The second gap of the optical superlattice −cos 2x − 0.8 cos 4x − cos 8x

An atom on the infinite line has H = −d²/dx² + V with V = −cos 2x − 0.8 cos 4x − cos 8x, of period π, in recoil units. Bound the gap between bands 2 and 3.

Bounds are rounded outwards (lower ones down, upper ones up). Percentages, and bounds on the gap for this V, come from the printed numbers.

V is even, so by Floquet theory gap n lies between the levels aₙ and bₙ that grow out of cos nx and sin nx. Here they are a₂ and b₂, of period π. Adding the amplitudes gives V ≥ v = −2.8.

a₂ is the second level among 1, cos 2x, cos 4x, …, where
V × 1 = −cos 2x − 0.8 cos 4x − cos 8x
V cos 2x = −0.5 − 0.4 cos 2x − 0.5 cos 4x − 0.9 cos 6x − 0.5 cos 10x
V cos 4x = −0.4 − 0.5 cos 2x − 0.5 cos 4x − 0.5 cos 6x − 0.4 cos 8x − 0.5 cos 12x
Twice the mean of f(H − E)g, for f and g up to cos 4x, is the matrix

  [−2E, −1, −0.8]
  [−1, 3.6 − E, −0.5]
  [−0.8, −0.5, 15.5 − E]

At E = 3.722 its pivots in Gaussian elimination (exact in sign) are −7.44, 0.0123 and −0.626. As two are negative, min–max gives a₂ < 3.722. On the omitted waves H − E ≥ q² + v − E, where q ≥ 6 is the wave number. So the Schur complement is at least the matrix minus Σ uuᵀ/(q² + v − E), with u each wave's column of couplings. For the lower bound take E = 3.691:

omitted | u | denominator
cos 6x | (0, −0.9, −0.5) | 36 − 2.8 − 3.691 = 29.509
cos 8x | (−1, 0, −0.4) | 64 − 2.8 − 3.691 = 57.509
cos 10x | (0, −0.5, 0) | 100 − 2.8 − 3.691 = 93.509
cos 12x | (0, 0, −0.5) | 144 − 2.8 − 3.691 = 137.509

The entries that change are
(1, 1): −7.382 − 1/57.509 ≈ −7.3993886
(1, 3): −0.8 − 0.4/57.509 ≈ −0.8069554
(2, 2): −0.091 − 0.81/29.509 − 0.25/93.509 ≈ −0.1211228
(2, 3): −0.5 − 0.45/29.509 ≈ −0.5152496
(3, 3): 11.809 − 0.25/29.509 − 0.16/57.509 − 0.25/137.509 ≈ 11.7959278

The pivots become −7.40, 0.0140 and 0.119. As only one is negative, a₂ ≥ 3.691.

b₂ is the lowest level among sin 2x, sin 4x, sin 6x, …, where
V sin 2x = 0.4 sin 2x − 0.5 sin 4x + 0.1 sin 6x − 0.5 sin 10x
V sin 4x = −0.5 sin 2x + 0.5 sin 4x − 0.5 sin 6x − 0.4 sin 8x − 0.5 sin 12x
V sin 6x = 0.1 sin 2x − 0.5 sin 4x − 0.5 sin 8x − 0.4 sin 10x − 0.5 sin 14x
Up to sin 6x the matrix is

  [4.4 − E, −0.5, 0.1]
  [−0.5, 16.5 − E, −0.5]
  [0.1, −0.5, 36 − E]

At E = 4.38 its pivots are 0.0200, −0.380 and 41.6. As one is negative, b₂ < 4.38. For the lower bound take E = 4.376:

omitted | u | denominator
sin 8x | (0, −0.4, −0.5) | 64 − 2.8 − 4.376 = 56.824
sin 10x | (−0.5, 0, −0.4) | 100 − 2.8 − 4.376 = 92.824
sin 12x | (0, −0.5, 0) | 144 − 2.8 − 4.376 = 136.824
sin 14x | (0, 0, −0.5) | 196 − 2.8 − 4.376 = 188.824

The entries that change are
(1, 1): 0.024 − 0.25/92.824 ≈ 0.021307
(1, 3): 0.1 − 0.2/92.824 ≈ 0.097845
(2, 2): 12.124 − 0.16/56.824 − 0.25/136.824 ≈ 12.119357
(2, 3): −0.5 − 0.2/56.824 ≈ −0.503520
(3, 3): 31.624 − 0.25/56.824 − 0.16/92.824 − 0.25/188.824 ≈ 31.616553

The pivots become 0.0213, 0.386 and 22.8. As none is negative, b₂ ≥ 4.376.

So 0.654 ≤ b₂ − a₂ ≤ 0.689. With other numbers of waves in each sector:

waves | a₂ | b₂ | uncertainty/gap | time
2 | [3.689, 3.734] | [4.3764, 4.3794] | 7.0% | 2 ms
3 | [3.691, 3.722] | [4.3764, 4.3792] | 4.9% | 2 ms
4 | [3.6934, 3.6964] | [4.3764, 4.3792] | 0.85% | 2 ms
5 | [3.6934, 3.6962] | [4.3765659, 4.3765700] | 0.41% | 2 ms
6 | [3.6935411, 3.6935450] | [4.37656607, 4.37656611] | 0.00058% | 2 ms

The gap therefore lies in [0.68302107, 0.68302501].

Perturbatively, a₂ − b₂ is about twice the amplitude for scattering from wave number −2 to 2. Keeping only forward steps:
−2 → 0 → 2: (−0.5)×(−0.5)/4 ≈ 0.0625
−2 → 2: −0.4
Twice their sum is about −0.675, which is 0.988 times the true value.

Changing one amplitude:

amplitude of cos 8x | a₂ − b₂
1 | [−0.629, −0.628]
0 | [−0.657, −0.656]
−0.5 | [−0.670, −0.669]
−1 | [−0.684, −0.683]
−2 | [−0.710, −0.709]
−3 | [−0.736, −0.735]